Consistent marginals for the spin-½ Heisenberg distorted diamond chain

Each cell n ∈ ℤ has spins aₙ, bₙ and cₙ of length ½ (ħ = 1), and

H = Σₙ [aₙ·bₙ + cₙ·aₙ₊₁ + 2 bₙ·cₙ + 0.5 (aₙ·cₙ + bₙ·aₙ₊₁)].

Bound the ground-state energy per cell, e, by requiring a cluster's density matrix to look translation invariant.

Gaps and percentages come from the printed, rounded numbers.

On the consecutive sites a₁, b₁, c₁, a₂, b₂, c₂, a₃ (written a₁…a₃), sharing each term equally among its copies gives

K = (1/2) (a₁·b₁ + a₂·b₂ + c₁·a₂ + c₂·a₃) + b₁·c₁ + b₂·c₂ + (1/4) (a₁·c₁ + a₂·c₂ + b₁·a₂ + b₂·a₃),

whose translates add up to H. The sectors of K begin at −1.68556 for total spin ½ (14 multiplets), −1.531 for 3/2 (14), −0.159 for 5/2 (6) and 1.25 for 7/2 (1). So e ≥ −1.68556 (bounds are verified and rounded outwards). Averaged over translations, the true state has the same reduced density matrix (marginal) on a₁…a₂ and a₂…a₃, and minimizing ⟨K⟩ under that condition raises the bound to −1.68314. To see what matters, each row below requires one more operator to have the same mean on all its copies in the cluster. Each was picked for its gain and simplicity, from up to 13 tried at that step. Any last rows that gained almost nothing are left out.

operator | copies' means in the previous optimal density matrix | e ≥ | part of the full gain so far
aₙ·cₙ | 0.208, 0.185 | −1.68520 | 15%
bₙ·aₙ₊₁ | 0.176, 0.215 | −1.68326 | 95%

The multipliers of these conditions add terms that cancel between translates. Rounded, they give the certificate

K′ = 0.5 a₁·b₁ + 0.5 a₂·b₂ + 0.5 c₁·a₂ + 0.5 c₂·a₃ + b₁·c₁ + b₂·c₂ + 0.35 a₁·c₁ + 0.15 a₂·c₂ + 0.15 b₁·a₂ + 0.35 b₂·a₃.

The sectors of K′ begin at −1.68326 for total spin ½, −1.542 for 3/2, −0.181 for 5/2 and 1.25 for 7/2. So e ≥ −1.68326. The full −1.68314 uses all the conditions, in a separate certificate.

Matrix-product states of bond dimension χ give e ≤ −1.632 (χ = 2), −1.663 (χ = 4), −1.666 (χ = 8), −1.6668 (χ = 16) and −1.6669 (χ = 32). The best product state found has −0.7500, so the correlation energy is about 0.9169. The table's three lower bounds impose no condition, equal means for the terms of H, and equal marginals. The gap from the third to −1.6669 is given relative to the correlation energy.

best cluster tried of each length | states | no condition | terms of H | marginals | gap | time
a₁…a₂ | 16 | −1.75 | −1.75 | −1.75 | 9.1% | 0.03 s
a₁…b₂ | 32 | −1.903 | −1.711 | −1.711 | 4.8% | 0.03 s
a₁…c₂ | 64 | −1.902 | −1.711 | −1.711 | 4.8% | 0.04 s
a₁…a₃ | 128 | −1.68556 | −1.68314 | −1.68314 | 1.8% | 0.06 s
a₁…b₃ | 256 | −1.819 | −1.68314 | −1.682 | 1.6% | 0.09 s
a₁…c₃ | 512 | −1.741 | −1.680 | −1.679 | 1.3% | 0.1 s
b₁…b₄ | 1024 | −1.834 | −1.680 | −1.678 | 1.2% | 0.3 s
a₁…b₄ | 2048 | −1.771 | −1.677 | −1.6765 | 1.0% | 0.9 s
a₁…c₄ | 4096 | −1.730 | −1.6768 | −1.6765 | 1.0% | 7 s

Hence −1.6765 ≤ e ≤ −1.6669. The lower bound comes from the marginals on a₁…b₄, by a separate certificate that is not printed. On a₁…c₄, operators outside H close 3% of the gap left at −1.6768.

uncertified mean | optimum on 7 spins | on 12 | trial state
aₙ·bₙ | −0.348 | −0.330 | −0.315
cₙ·aₙ₊₁ | −0.348 | −0.330 | −0.315
bₙ·cₙ | −0.590 | −0.603 | −0.609
aₙ·cₙ | 0.193 | 0.188 | 0.180
bₙ·aₙ₊₁ | 0.193 | 0.188 | 0.180

The optimum has entropy 1.00 bits on a₁…a₃ but 1.34 on a₁…a₂, a drop that no translation-invariant state can have. On a₁…c₄ the drop is 1.3 bits.

With coefficient g on O = aₙ·cₙ + bₙ·aₙ₊₁, equal marginals within b₁…b₄ and freshly optimized trial states with χ ≤ 16 give:

g | e ≥ | e ≤ | product state | gap | ⟨O⟩ at the optimum | in the trial state
0.25 | −1.775 | −1.758 | −0.875 | 1.9% | 0.393 | 0.376
0.5 | −1.678 | −1.6668 | −0.7500 | 1.2% | 0.380 | 0.360
0.75 | −1.5854 | −1.5795 | −0.7083 | 0.68% | 0.359 | 0.337
1 | −1.500001 | −1.499999 | −0.750000 | 0.00027% | −0.246 | 0.000
1.5 | −1.921 | −1.907 | −0.917 | 1.4% | −0.888 | −0.866